The lowest energy per electron in the attractive Hubbard model on a chain with four-rings and five sites per cell

Spin-½ electrons move on an infinite one-dimensional lattice with sites A, B, C, D and E in each cell. Each cell's bonds, with the far end's cell offset in brackets, are of three types:
  α: A–E, E–A(1)
  β: B–D, C–D
  γ: D–E, E–D(1)
Coordination numbers are 2 for A, 1 for B and C, and 4 for D and E.

  H = −Σ_bonds t T_ij + Σ_sites U d_i,

with T_ij = Σ_σ (c†_iσ c_jσ + h.c.), n_i = n_i↑ + n_i↓ and d_i = n_i↑ n_i↓. Here t = 1 and U = −2. What is the least x = x_c for which H + xN ≥ 0 at every electron number N? Then −x_c is the infimum of the energy per electron.

Bounds are rounded outwards (lower ones down, upper ones up), and Lanczos's values of Δ up. Percentages come from the printed bounds.

A lower bound on x_c. A pair of energy Δ shows that x_c ≥ −Δ/2. At wave number k the one-electron levels solve ε⁵ − (6 + 4 cos k)ε³ + (4 + 4 cos k)ε = 0. Apply c†_A↑ c†_A↓ + 2 c†_D↑ c†_D↓ + 2 c†_E↑ c†_E↓, summed over the cells R with phase exp(ikR) at k = 0, to the empty lattice. Lanczos's recursion from this state has the diagonal elements −2, 0, −184/3467, ≈0.098106, ≈−0.11496 and squared couplings 116/9, 3467/261, ≈8.0394, ≈8.4203. Numbers marked ≈ are rounded from exact fractions, which the later steps use. Two vectors give Δ = −1 − √(1 + 116/9) ≤ −4.7267, and further ones −5.7580, −6.0361 and −6.1306.
A larger basis has every configuration, up to translation, that H reaches in a few steps from a pair within one site. With 143 of them, the lowest Δ is about −6.212 at k = 0, −6.170 at π/6, −6.045 at π/3, −5.843 at π/2, −5.574 at 2π/3, −5.258 at 5π/6 and −5.005 at π. At k = 0 the proved bounds are:
steps | configurations | x_c is at least
1 | 17 | 2.3876
2 | 39 | 2.8857
3 | 67 | 3.0283
4 | 93 | 3.0760
6 | 143 | 3.1058
9 | 217 | 3.1150
12 | 293 | 3.1167
One electron at k = 0 has energy at most −3.0204, so x_c ≥ 3.0204, which is no better.

An upper bound. Spread the terms of one cell of H + xN over equivalent places in a cluster operator h, or in several (I, II, …). The whole is then a positive sum of symmetric copies of these, so if the empty state is lowest in each, it is an exact ground state. The table has the least x for which this was proved, with each type of term's total shared equally and with the shares optimized. In equal sharing, each of several clusters counts once for every symmetric copy that it has per cell. The equivalent sites are B ~ C. Sites are named by position, so B1 is site B of cell 1.
row | sites | bonds | equal weights | optimized | excess over 3.1167 | seconds
(a) | B0 D0; A0 E0; D0 E0 | 1β; 1α; 1γ | 4.532 | 3.522 | 13% | <0.1
(b) | A0 D0 E0; B0 C0 D0 | 1α 1γ; 2β | 3.587 | 3.428 | 10% | <0.1
(c) | B0 D0 E0; E0 A1 E1 | 1β 1γ; 2α | 3.802 | 3.447 | 11% | 0.1
(d) | A0 B0 D0 E0 | 1α 1β 1γ | 3.415 | 3.415 | 9.6% | <0.1
(e) | E0 A1 B1 D1 E1 | 2α 1β 2γ | 3.310 | 3.310 | 6.2% | <0.1
(f) | E0 A1 B1 C1 D1 E1 | 2α 2β 2γ | 3.304 | 3.304 | 6.0% | 0.1
(g) | A0 E0 A1 B1 C1 D1 E1 | 3α 2β 2γ | 3.364 | 3.277 | 5.1% | 0.7

Row (a), with sites numbered from 1 as listed, has bonds β 12 in I, α 12 in II and γ 12 in III. At x = 3.53, take
  h on I = −2 T_12 − 4 d_1 + 0.038 d_2 + 7.06 n_1 + 0.572 n_2.
  h on II = −2 T_12 − 2 d_1 + 0.049 d_2 + 3.53 n_1 + 1.241 n_2.
  h on III = −2 T_12 − 2.038 d_1 − 2.049 d_2 + 2.958 n_1 + 2.289 n_2.
With 1, 2, … electrons the lowest levels are all positive: about 0.005, 0.01, 7.12, 11.30 on I; 0.08, 0.01, 4.18, 7.59 on II; 0.60, 0.007, 3.80, 6.41 on III. So x_c ≤ 3.53. The table's 3.522 has a separate certificate, not shown, with less rounded coefficients.

Row (b) has bonds α 13, γ 23 in I and β 13 23 in II. At x = 3.43, take
  h on I = −2 T_13 − 2 T_23 − 2 d_1 − 2.042 d_2 − 2 d_3 + 3.43 n_1 + 2.845 n_2 + 3.43 n_3.
  h on II = −2(T_13 + T_23)/2 − 4(d_1 + d_2)/2 + 0.042 d_3 + 6.86(n_1 + n_2)/2 + 0.585 n_3.
The levels are all positive: about 0.43, 0.005, 2.62, 4.22, 9.25, 13.37 on I; 0.002, 0.003, 3.17, 5.15, 8.43, 10.93 on II. So x_c ≤ 3.43. The table's 3.428 has a separate certificate.

Row (e) has bonds α 12 25, β 34, γ 14 45. At x = 3.31, take
  h = −2(T_12 + T_25)/2 − 2 T_34 − 2(T_14 + T_45)/2 − 2 d_2 − 4 d_3 − 2 d_4 − 2(d_1 + d_5)/2 + 3.31 n_2 + 6.62 n_3 + 3.31 n_4 + 3.31(n_1 + n_5)/2.
The levels are all positive: about 0.20, 0.0004, 1.35, 2.19, 4.53, 6.04, 9.50, 12.28, 18.78, 23.10. So x_c ≤ 3.31.

Row (g) is best, and equal weights reach only 3.304. Result: 3.1167 ≤ x_c ≤ 3.277. So no larger complex can lie more than 0.1603 per electron below the best of the trial states. The upper bound comes from row (g), by a separate certificate that is not shown.